Bottom of the lowest band, from local energies, in a base-centred orthorhombic lattice with space group Amm2

A particle in the infinite continuum has H = −∇² + V, where

V = −2 C₁ − 2 C₂ + 2 C₃
C₁ = cos x
C₂ = cos y cos z
C₃ = cos x cos y sin z

The coordinates are the phases bᵢ·r of the conventional cell's reciprocal basis, so ∇² = ∂x² + 1.5∂y² + 0.5∂z², with energies in units of ħ²b₁²/2m. Reciprocal vectors G = (h, j, l) have integer entries with j + l even, and |G|² = h² + 1.5j² + 0.5l². Bound the least energy E₀, which is measured from V's mean.

Bounds are rounded outwards (lower ones down, upper ones up). Percentages come from the printed numbers.

Term by term V ≥ −(2×1 + 2×1 + 2×1) = −6, and subdividing the cell proves V ≥ v = −4.83. To improve on E₀ ≥ −4.83, write H = (∇ + ∇S)†·(∇ + ∇S) + ε, with S real and periodic. Here ε = V + ∇²S − |∇S|² is the local energy of exp(−S). The first term is nonnegative and annihilates exp(−S), so min ε ≤ E₀ ≤ max ε (Barta).

Build S from C₁, C₂ and C₃. Each symmetrized wave C below has −∇²C = tC, so its coefficient in ∇Cᵢ·∇Cⱼ is that in CᵢCⱼ times (tᵢ + tⱼ − t)/2.

wave | t | size at most
C₁ | 1 | 1
C₂ | 2 | 1
C₃ | 3 | 1
C₄ = cos y sin z | 2 | 1
C₅ = cos 2z | 2 | 1
C₆ = cos x cos y cos z | 3 | 1
C₇ = cos x sin 2z | 3 | 1
C₈ = cos 2x | 4 | 1
C₉ = cos 2x cos y sin z | 6 | 1
C₁₀ = cos 2x cos 2z | 6 | 1
C₁₁ = cos 2y | 6 | 1
C₁₂ = cos 2y cos 2z | 8 | 1
C₁₃ = cos x cos 2y sin 2z | 9 | 1
C₁₄ = cos 2x cos 2y | 10 | 1
C₁₅ = cos 2x cos 2y cos 2z | 12 | 1

C₁² = 1/2 + (1/2) C₈, so |∇C₁|² = 1/2 − (1/2) C₈
C₁C₂ = C₆, so ∇C₁·∇C₂ = 0
C₁C₃ = (1/2) C₄ + (1/2) C₉, so ∇C₁·∇C₃ = (1/2) C₄ − (1/2) C₉
C₂² = 1/4 + (1/4) C₅ + (1/4) C₁₁ + (1/4) C₁₂, so |∇C₂|² = 1/2 + (1/4) C₅ − (1/4) C₁₁ − (1/2) C₁₂
C₂C₃ = (1/4) C₇ + (1/4) C₁₃, so ∇C₂·∇C₃ = (1/4) C₇ − (1/2) C₁₃
C₃² = 1/8 − (1/8) C₅ + (1/8) C₈ − (1/8) C₁₀ + (1/8) C₁₁ − (1/8) C₁₂ + (1/8) C₁₄ − (1/8) C₁₅, so |∇C₃|² = 3/8 − (1/4) C₅ + (1/8) C₈ + (1/8) C₁₂ − (1/4) C₁₄ + (3/8) C₁₅

For S = s₁C₁ + s₂C₂ + s₃C₃, ε has mean −0.5 s₁² − 0.5 s₂² − 0.375 s₃², and its terms include C₁ times −2 − s₁, C₂ times −2 − 2 s₂ and C₃ times 2 − 3 s₃.

The coefficients −2, −1 and 2/3 would make ∇²S cancel V. Tuned for a term-by-term estimate, S = −0.51 C₂ + 0.66 C₃ gives
ε = −0.2934 − 2 C₁ − 0.98 C₂ + 0.02 C₃ + 0.043875 C₅ + 0.1683 C₇ − 0.05445 C₈ + 0.065025 C₁₁ + 0.0756 C₁₂ − 0.3366 C₁₃ + 0.1089 C₁₄ − 0.16335 C₁₅.
The waves add up to at most 4.017 in size, so E₀ ≥ −4.32.

Tuned for the true minimum, S = −0.76 C₁ − 0.59 C₂ + 0.51 C₃ gives
ε = −0.5603875 − 1.24 C₁ − 0.82 C₂ + 0.47 C₃ + 0.3876 C₄ − 0.022 C₅ + 0.15045 C₇ + 0.2562875 C₈ − 0.3876 C₉ + 0.087025 C₁₁ + 0.1415375 C₁₂ − 0.3009 C₁₃ + 0.065025 C₁₄ − 0.0975375 C₁₅.
Subdivision proves −2.40 ≤ ε ≤ 2.2 everywhere.

Since min ε is concave in S, it can be maximized numerically, and then proved by subdivision. The listed waves join S in order of their terms' sizes in the last ε above. The shortfall is measured from the upper end of −1.790 ≤ E₀ ≤ −1.789, which Ritz's method and a Schur complement give in 644 fully symmetric functions (the ground state is positive, so it has that symmetry).

waves in S | rounded coefficients of C₁, C₂, C₃ | E₀ ≥ | relative shortfall | time
C₁, C₂ and C₃ | −0.76, −0.59, 0.50 | −2.393 | 34% | 80 ms
+ C₄, C₉ | −1.0, −0.54, 0.62 | −2.273 | 27% | 0.3 s
+ C₇, C₈, C₁₃ | −1.00, −0.68, 0.53 | −2.089 | 17% | 0.5 s
+ C₅, C₆, C₁₀, C₁₁, C₁₂, C₁₄, C₁₅ | −1.1, −0.73, 0.40 | −1.976 | 10% | 1.9 s
+ 15 more from the previous row's ε | −1.2, −0.82, 0.42 | −1.896 | 6.0% | 1.2 s

Add one wave to C₁, C₂ and C₃ and optimize again, for six of the twelve others. C₄ with a rounded coefficient of 0.40 gives E₀ ≥ −2.335 (removing 9.6% of the shortfall), C₇ with 0.080 gives −2.310 (14%), C₉ with −0.11 gives −2.275 (20%), C₁₂ with 0.023 gives −2.339 (8.9%) and C₁₃ with −0.046 gives −2.302 (15%). C₈ removes little or nothing.

Second-order perturbation theory gives −2²×(1/2)/1 − 2²×(1/4)/2 − 2²×(1/8)/3 ≈ −2.667, which is provably too low, by about 49% of |E₀|.